Seven particles with anharmonic springs in two dimensions: the lowest level of each permutation symmetry

Seven particles of equal mass move in the two-dimensional continuum at zero total momentum, with H = Σpᵢ²/2m + Σv(rᵢⱼ) over 21 pairs and v(r) = r² + 0.1 r⁴. Units are ħ = m = 1. Functions of their positions are sorted by Young diagrams, from the symmetric [7] to the antisymmetric [1,1,1,1,1,1,1]. Bound the bottom E of the spectrum for each diagram. Which orderings follow?

Bounds and ranges are rounded outwards (lower ends down, upper ends up). Gaps come from the printed numbers.

Pairs. At zero total momentum H is the sum over pairs of ap² + v with a = 2/7 (Hall–Post), so an even pair is above that operator's lowest even level, and an odd pair above its lowest odd one. These are at least 1.120 and 2.287. On average, even pairs outnumber odd ones by the diagram's content, Σ(column − row).
Stars. H is also half the sum, over each choice of a central particle, of the others moving independently around it in ap² + v with a = 1/6 (Lévy-Leblond). They must fill its levels as if each column of the diagram were one kind of fermion. Let Fₙ be the sum of the lowest n states; labels such as 1p count the levels within a partial wave. A column of length n then contributes [(7 − n)Fₙ + nFₙ₋₁]/2. The lowest states are at or above 0.847 (1s), 1.722 (1p ×2), 2.623 (1d ×2) and 2.650 (2s).
diagram | content | even, odd pairs | pairs: E ≥
[7] | 21 | 21, 0 | 23.52
[6,1] | 14 | 17.5, 3.5 | 27.60
[5,2] | 9 | 15, 6 | 30.52
[5,1,1] | 7 | 14, 7 | 31.68
[4,3] | 6 | 13.5, 7.5 | 32.27
[4,2,1] | 3 | 12, 9 | 34.02
[4,1,1,1] | 0 | 10.5, 10.5 | 35.77
[3,3,1] | 1 | 11, 10 | 35.19
[3,2,2] | −1 | 10, 11 | 36.35
[3,2,1,1] | −3 | 9, 12 | 37.52
[3,1,1,1,1] | −7 | 7, 14 | 39.85
[2,2,2,1] | −6 | 7.5, 13.5 | 39.27
[2,2,1,1,1] | −9 | 6, 15 | 41.02
[2,1,1,1,1,1] | −14 | 3.5, 17.5 | 43.94
[1,1,1,1,1,1,1] | −21 | 0, 21 | 48.02
Stars beat pairs for none of these; for [1,1,1,1,1,1,1] they give 3.5 F₆ ≥ 42.65.

Upper bounds come from one determinant for each column, a product that has exactly that symmetry because the columns fill nested sets of oscillator orbitals, the lowest being exp(−r²/2s), filled in the order x, y, xx, xy, …. With Q quanta, their internal kinetic energy is (Q + 6)/2s, and their potential energy is a sum of Talmi integrals Iₖ, the means of v in the densities r²ᵏ exp(−r²/2s). As v is convex in r², any tangent α + λr² lies below it, and that solvable problem bounds E from the same side (envelope theory). The gap to the best lower bound is relative to the trial state's kinetic energy.
diagram | Q | ⟨V⟩ | s | E ≤ | envelope: E ≥ | gap
[7] | 0 | 21I₀ | 0.244 | 23.55 | 23.02 | 0.24%
[6,1] | 1 | (35/2)I₀ + (7/2)I₁ | 0.242 | 27.64 | 26.96 | 0.28%
[5,2] | 2 | (59/4)I₀ + (11/2)I₁ + (3/4)I₂ | 0.24 | 31.76 | 30.93 | 5.0%
[5,1,1] | 2 | 14I₀ + 7I₁ | 0.24 | 31.72 | 30.93 | 0.24%
[4,3] | 3 | (51/4)I₀ + 6I₁ + (9/4)I₂ | 0.237 | 35.91 | 34.93 | 5.2%
[4,2,1] | 3 | (23/2)I₀ + (17/2)I₁ + I₂ | 0.238 | 35.86 | 34.93 | 4.9%
[4,1,1,1] | 4 | (81/8)I₀ + 10I₁ − (11/8)I₂ + (9/4)I₃ | 0.235 | 40.13 | 38.95 | 5.5%
[3,3,1] | 4 | (39/4)I₀ + (17/2)I₁ + (11/4)I₂ | 0.236 | 40.02 | 38.95 | 5.1%
[3,2,2] | 4 | 9I₀ + 10I₁ + 2I₂ | 0.237 | 39.98 | 38.95 | 4.9%
[3,2,1,1] | 5 | (131/16)I₀ + (181/16)I₁ − (27/16)I₂ + (51/16)I₃ | 0.234 | 44.33 | 43.00 | 5.7%
[3,1,1,1,1] | 6 | (25/4)I₀ + (107/8)I₁ − (7/2)I₂ + (39/8)I₃ | 0.232 | 48.55 | 47.08 | 5.7%
[2,2,2,1] | 6 | 6I₀ + (99/8)I₁ − (3/4)I₂ + (27/8)I₃ | 0.233 | 48.47 | 47.08 | 5.4%
[2,2,1,1,1] | 7 | (79/16)I₀ + (221/16)I₁ − (63/16)I₂ + (99/16)I₃ | 0.231 | 52.78 | 51.19 | 5.7%
[2,1,1,1,1,1] | 8 | 3I₀ + 17I₁ − 8I₂ + 9I₃ | 0.229 | 57.04 | 55.31 | 5.7%
[1,1,1,1,1,1,1] | 11 | (173/8)I₁ − (39/2)I₂ + (207/8)I₃ − (53/4)I₄ + (25/4)I₅ | 0.224 | 70.19 | 67.85 | 6.2%

What follows. The bounds order 99 of the 105 pairs of diagrams, through chains of these steps: [7] is below [6,1]; [6,1] is below [5,2] and [5,1,1]; [5,2] and [5,1,1] are below [4,3] and [4,2,1]; [4,3] and [4,2,1] are below [4,1,1,1], [3,3,1] and [3,2,2]; [4,1,1,1], [3,3,1] and [3,2,2] are below [3,2,1,1]; [3,2,1,1] is below [3,1,1,1,1] and [2,2,2,1]; and more. Among them is [5,1,1] < [4,3], where neither diagram comes from the other by moving boxes downwards. The step from [7] to [6,1] costs between 4.050 and 4.120.